Weighted clusters for the spin-1/2 XY model on the deltoidal trihexagonal lattice, J = (1, 1), Δ = 0

Spins 1/2 sit on the infinite deltoidal trihexagonal lattice (the dual of the tiling 3.4.6.4). Its 2D cell has six sites (A, B1 to B3, C1, C2), and B1(−1,1) is B1 shifted by (−1,1) cells. Each cell's twelve bonds form two symmetry classes:
class 1, J₁ = 1: A–B1, A–B1(−1,1), A–B2, A–B2(−1,0), A–B3, A–B3(0,1) (making a connected net)
class 2, J₂ = 1: B1–C1, B1–C2, B2–C1(0,1), B2–C2, B3–C1, B3–C2(−1,0) (making a connected net)
H = Σ J (SˣᵢSˣⱼ + SʸᵢSʸⱼ + Δ SᶻᵢSᶻⱼ) counts each bond once, with Δ = 0 and ħ = 1. Bound the ground-state energy per site, e.

Bounds are rounded outwards (lower ones down, upper ones up), and a tiny safety margin can shift even round values. Unless stated otherwise, gaps and percentages come from the printed numbers.

Let t₁, t₂ be the means of ⟨SˣSˣ + SʸSʸ⟩ over each class and z₁, z₂ those of ⟨SᶻSᶻ⟩ over each class. Then e = t₁ + t₂. One bond splits by its total Sᶻ, with levels −0.5, 0.5, 0. Term by term, e ≥ −2 × 0.5 = −1.0000.

Any state bounds e from above. These repeat a unit along the given cell vectors, perhaps with commuting or disjoint gates on top, so that interval arithmetic can evaluate them on the infinite lattice.
optimized unit | repeated by | e ≤
six unentangled spins | (1,0) (0,1) | −0.5 + 10⁻⁶
six spins with 12 commuting gates exp(−iθSᶻSᶻ), one a bond, in local axes | (1,0) (0,1) | −0.5386
one 16-site and one 8-site cluster | (2,−2) (1,1) | −0.5305
one 16-site and one 8-site cluster joined by four 4-site and two 2-site gates | (2,−2) (1,1) | −0.5417

For Anderson's cluster bound, spread one cell's total couplings, 6 for t₁, 6 for t₂, 0 for z₁ and 0 for z₂, over the matching terms in a cluster, to make an operator W. Averaged over its symmetry copies, ⟨W⟩ = 6e in the ground state, so e ≥ λ/6 for its lowest eigenvalue λ. The weights can be tuned, and other terms added with weights that cancel over equivalent places, since neither changes that average. These are six of 50 clusters tried with tuned weights, each the best trade-off of bound and simplicity in its size range, except IV, picked as a weaker contrast:
I, B1 with its four neighbours: B1, C1, C2, A, A(1,−1)
II, B1 with its four neighbours and three further sites: B1, A, A(1,−1), C1, C2, B2(0,−1), B3(1,0), B1(1,−1)
III, B1 with its four neighbours and five further sites: B1, A, A(1,−1), C1, C2, B2(0,−1), B3(1,0), B1(−1,1), B2, B3
IV, C1 with its three neighbours and six further sites: C1, B1, B3, B2(0,−1), A, A(0,−1), A(1,−1), C2, C2(−1,0), C2(0,−1)
V, B1 with its four neighbours and seven further sites: B1, A, A(1,−1), C1, C2, B2(0,−1), B3(1,0), B1(−1,1), B2, B3, B2(−1,0), B3(0,1)
VI, a class-1 bond with its eight neighbours and four further sites: A, B1, A(1,−1), B1(−1,1), C1, C2, B2, B3, B2(−1,0), B3(0,1), C1(0,1), C2(−1,0), B2(0,−1), B3(1,0)

The table has certified lower bounds on e, with the number of free weights in brackets. The gap is from a row's best bound to the best trial state's energy, relative to that energy's magnitude, 0.5417.
cluster | sites | bonds by class | equal weights | tuned weights | added pair terms | added four-site terms | gap | seconds
I | 5 | 2+2 | −0.6124 | none free | none free | none free | 13% | <0.1
II | 8 | 5+4 | −0.6171 | −0.5930 (8) | −0.5924 (12) | −0.5923 (29) | 9.3% | 0.9
III | 10 | 7+6 | −0.5986 | −0.5809 (12) | −0.5791 (26) | not run | 6.9% | 1
IV | 10 | 6+6 | −0.5899 | −0.5857 (2) | −0.5848 (4) | −0.5845 (15) | 7.9% | 0.7
V | 12 | 9+6 | −0.5879 | −0.5700 (14) | −0.5640 (46) | not run | 4.1% | 4
VI | 14 | 9+10 | −0.5872 | −0.5671 (18) | −0.5626 (64) | not run | 3.9% | 48
On VI, tuned weights close 44% of the gap from −0.5872 and added pair terms 9.9%.

Number the sites of V from 1 to 12. Each row's terms share its weight evenly.
for | terms | equal weight | mean in a ground state of that W | tuned weight
t₁ | 1–2 | 2/3 | −0.246 | 4
t₁ | 1–3 | 2/3 | −0.279 | 1
t₁ | 2–8 | 2/3 | −0.297 | 0.3
t₁ | 2–9, 2–10 | 4/3 | −0.263 | 0.7
t₁ | 2–11, 2–12 | 4/3 | −0.297 | 0.5
t₁ | 3–6, 3–7 | 4/3 | −0.306 | −0.5
t₂ | 1–4, 1–5 | 2 | −0.276 | 4.5
t₂ | 4–6, 5–7 | 2 | −0.317 | 1.7
t₂ | 4–10, 5–9 | 2 | −0.319 | −0.2
z₁ | 1–2 | 0 | −0.026 | −2.7
z₁ | 1–3 | 0 | −0.048 | −0.1
z₁ | 2–8 | 0 | −0.048 | 0.5
z₁ | 2–9, 2–10 | 0 | −0.035 | 0.7
z₁ | 2–11, 2–12 | 0 | −0.048 | 1
z₁ | 3–6, 3–7 | 0 | −0.075 | 0.6
z₂ | 1–4, 1–5 | 0 | −0.052 | −0.8
z₂ | 4–6, 5–7 | 0 | −0.083 | −0.7
z₂ | 4–10, 5–9 | 0 | −0.084 | 1.5
Equal weights let t₁ be −0.306 on 3–6 but −0.246 on the equivalent 1–2. Tuning gives these two terms the weights −0.25 and 4.0, and both means become −0.275 in a mixture of the tuned W's lowest states. For total Sᶻ = 0, 1, 2, 3, 4, W's lowest levels are −3.4205, −3.4208, −3.3982, −3.2344, −2.7835, and no other sector goes below the least of them. With these rounded weights, interval Cholesky factorization proves W ≥ −3.4208, so e ≥ −0.5702. The table's −0.5700 comes from a separate certificate, with the weights tuned to seven decimals.

That optimum still tells apart operators that the lattice makes equivalent. Added terms equalize the sets (a), (b) and (c) in turn, each the best of up to four tried, using nine of the 32 further free weights.
set | added terms | mean just before its turn | weight
(a) | SˣSˣ + SʸSʸ on 1–6, 1–7 | 0.243 | −0.89
(a) | SˣSˣ + SʸSʸ on 1–9, 1–10 | 0.248 | −0.31
(a) | SˣSˣ + SʸSʸ on 6–10, 7–9 | 0.264 | 0.22
(a) | SˣSˣ + SʸSʸ on 8–11, 8–12 | 0.275 | 0.53
(a) | SˣSˣ + SʸSʸ on 9–12, 10–11 | 0.261 | 0.45
(b) | SˣSˣ + SʸSʸ on 1–11, 1–12 | 0.242 | −0.88
(b) | SˣSˣ + SʸSʸ on 6–7 | 0.251 | −0.06
(b) | SˣSˣ + SʸSʸ on 8–9, 8–10 | 0.275 | 0.46
(b) | SˣSˣ + SʸSʸ on 9–10 | 0.242 | 0.2
(b) | SˣSˣ + SʸSʸ on 11–12 | 0.304 | 0.28
(c) | SˣSˣ + SʸSʸ on 1–8 | 0.245 | −0.46
(c) | SˣSˣ + SʸSʸ on 9–11, 10–12 | 0.292 | 0.46
The 18 earlier weights are now 1.97, 1.1, 0.82, 0.9, 1.74, −0.53, 3.95, 0.54, 1.51, −0.16, 0.16, −0.31, 0.27, −0.72, 0.76, 0.33, 0.57, −0.9. With this rounding, W ≥ −3.3907, so e ≥ −0.5652, a gain of 0.005. With unrounded weights, the three steps bring 25%, 34% and 41% of the gain. The table's −0.5640 comes from a separate certificate, with all 46 free weights tuned to seven decimals.

The best lower bound is the table's entry for VI with added pair terms, whose certificate isn't printed. So −0.5626 ≤ e ≤ −0.5417, which is 0.0417 to 0.0626 below the unentangled state's −0.5. Quantum Monte Carlo on 864 sites at temperature 1/40 gives an uncertified −0.5475 ± 0.0001, 72% of the way from the lower bound to the upper.
uncertified mean | optimum of cluster VI | best trial state | difference × coefficient in e
t₁ | −0.2711 | −0.2589 | 0.0122
t₂ | −0.2914 | −0.2829 | 0.0085
z₁ | −0.0343 | −0.0282 | 0.0000
z₂ | −0.0541 | −0.0484 | 0.0000
The last column adds up to 0.0207, which differs from cluster VI's gap of 0.0209 owing to rounding.

Retuning cluster V, without added terms, at other values of Δ gives these bounds, beside its uncertified means:
Δ | e ≥ | t₁ | t₂ | z₁ | z₂
−0.6 | −0.5223 | −0.28 | −0.29 | −0.03 | −0.04
−0.4 | −0.5363 | −0.28 | −0.29 | −0.03 | −0.04
−0.2 | −0.5521 | −0.28 | −0.29 | −0.03 | −0.05
0.2 | −0.5901 | −0.27 | −0.30 | −0.04 | −0.07
0.4 | −0.6130 | −0.27 | −0.30 | −0.05 | −0.07
0.8 | −0.6711 | −0.25 | −0.28 | −0.07 | −0.10
Used as a trial state at another Δ, the original ground state has energy e + (z₁ + z₂)(Δ), which can't be below that row's bound. Since e ≤ −0.5417, Δ = 0.8 gives z₁ + z₂ ≥ (−0.6711 + 0.5417)/0.8 ≥ −0.162 and Δ = −0.6 gives z₁ + z₂ ≤ (−0.5223 + 0.5417)/(−0.6) ≤ −0.032.